A lower bound worked in full for triplet N₃⁺ with N1–N2–N3 at 105°, (4e, 4o)

The model geometry, chosen for the triplet, is linear, with these bond lengths in Å: N1–N2, N2–N3 1.18. From there the angle N1–N2–N3 is set to 105°. H is the Coulomb Hamiltonian of 4 electrons in the 4 natural orbitals of a ³B₁ CASSCF/def2-SVP solution, with 8 inner orbitals (5 a₁, 3 b₂) kept full.

Orbitals (C2v labels; main atomic weights):
1 (b₁): π(N–N); N2 2p 55%, N1/N3 2p 44%
2 (a₂): nonbonding π; N1/N3 2p 99%
3 (b₂): nonbonding; N1/N3 2p 97%
4 (b₁): π*(N–N); N1/N3 2p 55%, N2 2p 45%

With E_pq = Σ_σ a†_pσ a_qσ, and leaving out the constant energy of the nuclei and inner orbitals, H = Σ h_pq E_pq + ½ Σ (pq|rs)(E_pq E_rs − δ_qr E_ps). The integrals below, rounded to whole millihartrees (mEh), define this finite model, whose lower bounds say nothing about the continuum. Those not related to them by permutation symmetry are zero.
h₁₁ = −2409, h₂₂ = −2065, h₃₃ = −2068, h₄₄ = −1890, h₁₄ = −41
(11|11) = 535, (22|22) = 512, (33|33) = 531, (44|44) = 549, (11|22) = 448, (11|33) = 431, (11|44) = 529, (22|33) = 480, (22|44) = 471, (33|44) = 451
(12|12) = 116, (13|13) = 10, (14|14) = 133, (23|23) = 21, (24|24) = 142, (34|34) = 12
(11|14) = 78, (12|24) = −122, (13|34) = −10, (14|22) = −61, (14|33) = −49, (14|44) = 61

Enclose its lowest triplet energy E by a trial state and a certificate short enough to check.

Energy bounds are rounded outwards (lower ones down, upper ones up), and floors on eigenvalues and the certificate's constant are rounded down. Gaps come from the printed energies.

The determinant Φ with occupations |2110⟩ and parallel open spins has E₀ = 2h₁₁ + h₂₂ + h₃₃ + (11|11) + 2(11|22) + 2(11|33) + (22|33) − (12|12) − (13|13) − (23|23) = −6325. These orthogonal functions have its spin:
E₄₂E₂₁Φ, with squared norm 2 and coupling to Φ h₁₄ + (11|14) + (12|24) + (14|22) + (14|33) = −195
E₄₁²Φ/2, with coupling to Φ (14|14) = 133, lies −2h₁₁ + 2h₄₄ − (11|11) + (44|44) − 2(11|22) − 2(11|33) + 2(22|44) + 2(33|44) + (12|12) + (13|13) − (24|24) − (34|34) = 1110 above it
E₃₁E₄₃Φ, with squared norm 2 and coupling to Φ −h₁₄ − (11|14) + (12|24) + 2(13|34) − (14|22) − (14|33) = −69
On Φ and these, H − E₀ has the lower triangle [0; −195, 1388; 133, 164, 1110; −69, −26, 100, 860]. The coefficients 1, 0.15, −0.14, 0.09 give E ≤ −6325 − 58.318/1.0808 ≤ −6378.95. Full CI, which is numerically exact, gives E ≤ −6381.944, so the correlation energy E₀ − E is 56.944 mEh.

On 4 electrons, H is a sum over pairs of K = (h + h′)/3 + v, where h and h′ act on the pair's two electrons and v is their repulsion. A triplet has on average 2 singlet and 4 triplet pairs. Each costs at least K's lowest eigenvalue for its spin (the D condition). The normalized pair 11 has 2×(−2409)/3 + 535 = −1071.0, and 12 has (−2409 − 2065)/3 + 448 ± 116. Here are K's blocks, as rounded lower triangles, each with a floor on its eigenvalues that was proved by exact elimination.
Singlet 11, 14, 22, 33, 44: [−1071.0; 91.0, −771.0; 116.0, −172.5, −864.7; 10.0, −14.1, 21.0, −847.7; 133.0, 66.9, 142.0, 12.0, −711.0] ≥ −1186.3
Singlet 12, 24: [−927.3; −196.7, −705.3] ≥ −1042.2
Singlet 13, 34: [−1051.3; −72.7, −856.3] ≥ −1075.5
Singlet 23: at least −876.7
Triplet 12, 24: [−1159.3; −47.3, −989.3] ≥ −1171.7
Triplet 13, 34: [−1071.3; 52.7, −880.3] ≥ −1084.9
Triplet 14: −1037.0
Triplet 23: at least −918.7
So E ≥ −2×1186.3 − 4×1171.7 = −7059.4, a gap of 1190% of the correlation energy.

Holes give the Q condition. The full shell has the Fock elements F₁₁ = −2409 + 535 + 2×448 − 116 + 2×431 − 10 + 2×529 − 133 = 683, F₂₂ = −2065 + 512 + 2×448 − 116 + 2×480 − 21 + 2×471 − 142 = 966, F₃₃ = −2068 + 531 + 2×431 − 10 + 2×480 − 21 + 2×451 − 12 = 1144, F₄₄ = −1890 + 549 + 2×529 − 133 + 2×471 − 142 + 2×451 − 12 = 1274 and F₁₄ = 10, and the energy tr(h + F) = −4365. Its 4 holes have −F for h and the same repulsion, and form 2 singlet and 4 triplet pairs.
Singlet 11, 14, 22, 33, 44: [79.7; 105.6, 9.7; 116.0, −172.5, −132.0; 10.0, −14.1, 21.0, −231.7; 133.0, 81.6, 142.0, 12.0, −300.3] ≥ −439.7
Singlet 12, 24: [14.3; −186.3, −133.7] ≥ −260.2
Singlet 13, 34: [−168.0; −62.3, −343.0] ≥ −363.0
Singlet 23: at least −202.4
Triplet 12, 24: [−217.7; −57.7, −417.7] ≥ −433.2
Triplet 13, 34: [−188.0; 42.3, −367.0] ≥ −376.6
Triplet 14: at least −256.4
Triplet 23: at least −244.4
So E ≥ −4365 − 2×439.7 − 4×433.2 = −6977.2, a gap of 1045%.

Subtracting squares first does better. Let γ_pq = ⟨E_pq⟩ and Γ_pq,rs = Σ_στ ⟨a†_pσ a†_qτ a_sτ a_rσ⟩ = Γ_qp,sr = Γ_rs,pq in a real state, so that ⟨H⟩ = Σ h_pq γ_pq + ½ Σ (pr|qs) Γ_pq,rs. ‖B‖² is ⟨B†B⟩ summed over any spin components, P†_pq = a†_p↑a†_q↓ + a†_q↑a†_p↓ (one term if p = q), and σ_pq = a†_p σ a_q with Pauli's matrices.
s₁ = ‖E₂₄ − 0.91E₁₂ − 0.33E₂₁ + 0.29E₄₂‖² = 0.1089γ₁₁ + 0.9122γ₂₂ + γ₄₄ − 0.66γ₁₄ + 0.937Γ₁₂,₂₁ + 1.0841Γ₂₄,₄₂ + 0.6006Γ₁₁,₂₂ − 1.1878Γ₁₂,₂₄ − 2.0114Γ₁₄,₂₂ + 0.58Γ₂₂,₄₄
s₂ = ‖P†₁₄ + 0.85P†₁₁ + 0.15P†₄₄‖² = 2.745 − 1.7225γ₁₁ − 1.0225γ₄₄ − 2γ₁₄ + 0.36125Γ₁₁,₁₁ + Γ₁₄,₁₄ + Γ₁₄,₄₁ + 0.01125Γ₄₄,₄₄ + 1.7Γ₁₁,₁₄ + 0.1275Γ₁₁,₄₄ + 0.3Γ₁₄,₄₄
s₃ = ‖σ₁₄ + 0.16σ₂₂ − 0.16σ₄₁ + 0.1σ₁₁‖² = 0.1068γ₁₁ + 0.0768γ₂₂ + 3γ₄₄ + 0.6γ₁₄ − 0.03Γ₁₁,₁₁ − 0.032Γ₁₂,₁₂ − 0.064Γ₁₂,₂₁ − 2.0512Γ₁₄,₁₄ − 1.0256Γ₁₄,₄₁ − 0.0768Γ₂₂,₂₂ − 0.504Γ₁₁,₁₄ + 0.96Γ₁₁,₄₄ − 0.5376Γ₁₂,₂₄ − 0.2688Γ₁₂,₄₂
s₄ = ‖E₁₃ − 0.98E₃₄ − 0.13E₄₃ + 0.12E₃₁‖² = 0.0144γ₁₁ + 1.0169γ₃₃ + 0.9604γ₄₄ − 0.2352γ₁₄ + 1.0144Γ₁₃,₃₁ + 0.9773Γ₃₄,₄₃ + 0.24Γ₁₁,₃₃ − 0.4952Γ₁₃,₃₄ − 1.9912Γ₁₄,₃₃ + 0.2548Γ₃₃,₄₄
s₅ = ‖P†₂₂ + 0.19P†₁₁‖² = 1.0361 − 0.0361γ₁₁ − γ₂₂ + 0.01805Γ₁₁,₁₁ + 0.5Γ₂₂,₂₂ + 0.19Γ₁₁,₂₂

In ⟨H⟩ − 160.4s₁ − 157s₂ − 96.3s₃ − 36s₄ − 49.2s₅, these coefficients change:
constant: −2.745×157 − 1.0361×49.2 ≥ −481.95
γ₁₁: −2409 − 0.1089×160.4 + 1.7225×157 − 0.1068×96.3 − 0.0144×36 + 0.0361×49.2 ≈ −2165.06
γ₂₂: −2065 − 0.9122×160.4 − 0.0768×96.3 + 49.2 ≈ −2169.51
γ₃₃: −2068 − 1.0169×36 ≈ −2104.61
γ₄₄: −1890 − 160.4 + 1.0225×157 − 3×96.3 − 0.9604×36 ≈ −2213.34
γ₁₄: −82 + 0.66×160.4 + 2×157 − 0.6×96.3 + 0.2352×36 ≈ 288.55
Γ₁₁,₁₁: 267.5 − 0.36125×157 + 0.03×96.3 − 0.01805×49.2 ≈ 212.78
Γ₁₂,₁₂: 448 + 0.032×96.3 ≈ 451.08
Γ₁₂,₂₁: 116 − 0.937×160.4 + 0.064×96.3 ≈ −28.13
Γ₁₃,₃₁: 10 − 1.0144×36 ≈ −26.52
Γ₁₄,₁₄: 529 − 157 + 2.0512×96.3 ≈ 569.53
Γ₁₄,₄₁: 133 − 157 + 1.0256×96.3 ≈ 74.77
Γ₂₂,₂₂: 256 + 0.0768×96.3 − 0.5×49.2 ≈ 238.8
Γ₂₄,₄₂: 142 − 1.0841×160.4 ≈ −31.89
Γ₃₄,₄₃: 12 − 0.9773×36 ≈ −23.18
Γ₄₄,₄₄: 274.5 − 0.01125×157 ≈ 272.73
Γ₁₁,₁₄: 156 − 1.7×157 + 0.504×96.3 ≈ −62.36
Γ₁₁,₂₂: 116 − 0.6006×160.4 − 0.19×49.2 ≈ 10.32
Γ₁₁,₃₃: 10 − 0.24×36 = 1.36
Γ₁₁,₄₄: 133 − 0.1275×157 − 0.96×96.3 ≈ 20.53
Γ₁₂,₂₄: −244 + 1.1878×160.4 + 0.5376×96.3 ≈ −1.71
Γ₁₂,₄₂: −122 + 0.2688×96.3 ≈ −96.11
Γ₁₃,₃₄: −20 + 0.4952×36 ≈ −2.17
Γ₁₄,₂₂: −244 + 2.0114×160.4 ≈ 78.63
Γ₁₄,₃₃: −20 + 1.9912×36 ≈ 51.68
Γ₁₄,₄₄: 122 − 0.3×157 = 74.9
Γ₂₂,₄₄: 142 − 0.58×160.4 ≈ 48.97
Γ₃₃,₄₄: 12 − 0.2548×36 ≈ 2.83
Sharing each, unrounded, among its equal moments gives new integrals, and a new K.
Singlet 11, 14, 22, 33, 44: [−1017.81; 23.91, −815.17; 10.32, 55.60, −968.75; 1.36, 36.55, 21.00, −872.07; 20.53, 120.97, 48.97, 2.83, −930.09] ≥ −1022.70
Singlet 12, 24: [−1021.91; −0.82, −1021.84] ≥ −1022.70
Singlet 13, 34: [−1018.74; −1.99, −1011.50] ≥ −1019.26
Singlet 23: at least −923.71
Triplet 12, 24: [−965.65; −0.89, −958.06] ≥ −965.76
Triplet 13, 34: [−965.71; −0.18, −965.13] ≥ −965.77
Triplet 14: at least −964.71
Triplet 23: at least −965.71
So E ≥ −481.95 − 2×1022.70 − 4×965.77 = −6390.43, a gap of 15%, and with the short trial state −6390.43 ≤ E ≤ −6378.95.

What each square buys, with the weights optimized afresh each time:
square | E ≥ with those up to it | E ≥ with all but it
s₁ | −6643 | −6932
s₂ | −6508.9 | −6636
s₃ | −6451.6 | −6465.5
s₄ | −6433.6 | −6451.6
s₅ | −6390.0 | −6433.6

A semidefinite program over all squares of aa, a†a† and a†a (DQG) certifies −6387.07 (a gap of 9.0%, in 0.02 s). Adding T1 and T2′, the sums of two squares of cubic operators whose three-electron terms cancel, gives −6381.947 (a gap of 0.0053%, in 0.04 s).